A wire network of five cells at flux 3/8 per square

· 1 1 · ·
1 1 1 1 ·
1 1 1 1 2
3 4 1 5 ·

Equal digits mark the unit squares of one cell, and thin wires follow the cells' outlines. With f = 3/8 flux quanta per square, bound the lowest eigenvalue λ of (−i d/ds − a)², where a is the vector potential along a wire and junctions are Kirchhoff. In a superconductor, λ sets the Little–Parks shift of Tc.

Bounds are rounded outwards (lower ones down, upper ones up). Percentages come from the printed bounds.

From the picture's lower left corner, the junctions are at A(4, 2), B(0, 1), C(1, 1), D(4, 1), E(1, 0), F(2, 0), G(3, 0). A ring of length P whose flux is δ from an integer costs at least (2πδ/P)². Share out each wire's kinetic energy among rings:

cells enclosed | wires | P | flux | level | share | share×level ≥
2 | AD AD′ | 4 | 3/8 | 9π²/256 | 1/4 | 0.0867
3 | BC BE CE | 4 | 3/8 | 9π²/256 | 1/4 | 0.0867
4 | CE CF EF | 4 | 3/8 | 9π²/256 | 1/4 | 0.0867
5 | DG DG′ | 4 | 3/8 | 9π²/256 | 1/4 | 0.0867
1, 2 | AB AD′ BC CF DG′ FG | 18 | 9/2 | π²/324 | 1/4 | 0.0076
1, 3 | AB AD BE CE CF DG′ FG | 18 | 9/2 | π²/324 | 1/4 | 0.0076
1, 4 | AB AD BC CE DG′ EF FG | 16 | 9/2 | π²/256 | 1/4 | 0.0096
1, 5 | AB AD BC CF DG FG | 16 | 9/2 | π²/256 | 1/4 | 0.0096

No wire's shares may exceed 1 in all, and each wire collects share×level from every ring through it. The phase θ is for later.

wire | cells beside it | ℓ | θ = 2πf∫x dy | share used | cost per probability
AB | 1 | 9 | 9π/2 | 1 | 0.0076 + 0.0076 + 0.0096 + 0.0096 = 0.0344
AD | 1, 2 | 1 | −3π | 1 | 0.0867 + 0.0076 + 0.0096 + 0.0096 = 0.1135
AD′ | 2 | 3 | −15π/4 | 1/2 | 0.0867 + 0.0076 = 0.0943
BC | 1, 3 | 1 | 0 | 1 | 0.0867 + 0.0076 + 0.0096 + 0.0096 = 0.1135
BE | 3 | 2 | 0 | 1/2 | 0.0867 + 0.0076 = 0.0943
CE | 3, 4 | 1 | −3π/4 | 1 | 0.0867 + 0.0867 + 0.0076 + 0.0096 = 0.1906
CF | 1, 4 | 2 | −3π/2 | 1 | 0.0867 + 0.0076 + 0.0076 + 0.0096 = 0.1115
DG | 5 | 2 | −3π | 1/2 | 0.0867 + 0.0096 = 0.0963
DG′ | 1, 5 | 2 | −9π/4 | 1 | 0.0867 + 0.0076 + 0.0076 + 0.0096 = 0.1115
EF | 4 | 1 | 0 | 1/2 | 0.0867 + 0.0096 = 0.0963
FG | 1 | 1 | 0 | 1 | 0.0076 + 0.0076 + 0.0096 + 0.0096 = 0.0344

The cheapest wire bounds the whole, so λ ≥ 0.0344, set by AB and FG. From above, London's trial state has constant modulus. If its phase winds (5, 0, 0, 0, 0) times around the cells, its loop currents 2πj obey Kirchhoff's equations, with lengths as resistances and winding − flux as the source:

16j₁ − j₂ − j₃ − 2j₄ − 2j₅ = 5 − 33/8
−j₁ + 4j₂ = −3/8
−j₁ + 4j₃ − j₄ = −3/8
−2j₁ − j₃ + 4j₄ = −3/8
−2j₁ + 4j₅ = −3/8

Thus j ≈ (0.01663, −0.08959, −0.11835, −0.11502, −0.08543), and Σj×(right side) ≈ 0.1677. Times 4π², over the total length 25, this gives λ ≤ 0.2649. The windings (4, 0, 0, 1, 0) give the next-lowest value, 0.2894.

Solving on each wire gives an exact count. The levels below k² number Σ⌊kℓ/π⌋ plus the negative pivots of the Hermitian matrix with diagonal Σ cot kℓ and off-diagonals −Σexp(iθ)/sin kℓ.

Here every kℓ is below π, so only the pivots count.

k | pivots, A to G | count
0.2821 | 2.88, 2.50, 3.31, 1.72, 1.89, 5.30, 0.071 | 0
0.2822 | 2.88, 2.49, 3.29, 1.67, 1.70, 5.08, −0.808 | 1

The count gives 0.079580 ≤ λ ≤ 0.079637. The rings reach 43% of that upper bound, and London's exceeds it by 233%.

The three methods at this and other fields:

flux f | rings' bound, best shares | λ | London's bound | windings
1/12 | 0.00560 | 0.0126 to 0.0127 | 0.0133 | (1, 0, 0, 0, 0)
1/6 | 0.0224 | 0.0428 to 0.0429 | 0.0531 | (2, 0, 0, 0, 0)
1/4 | 0.0338 | 0.0672 to 0.0674 | 0.120 | (3, 0, 0, 0, 0)
1/3 | 0.0169 | 0.0773 to 0.0774 | 0.213 | (4, 0, 0, 0, 0)
3/8 | 0.0369 | 0.079580 to 0.079637 | 0.265 | (5, 0, 0, 0, 0)
5/12 | 0.0264 | 0.0808 to 0.0809 | 0.304 | (5, 0, 1, 0, 0)
1/2 | 0.0380 | 0.0817 to 0.0818 | 0.356 | (6, 0, 1, 0, 0)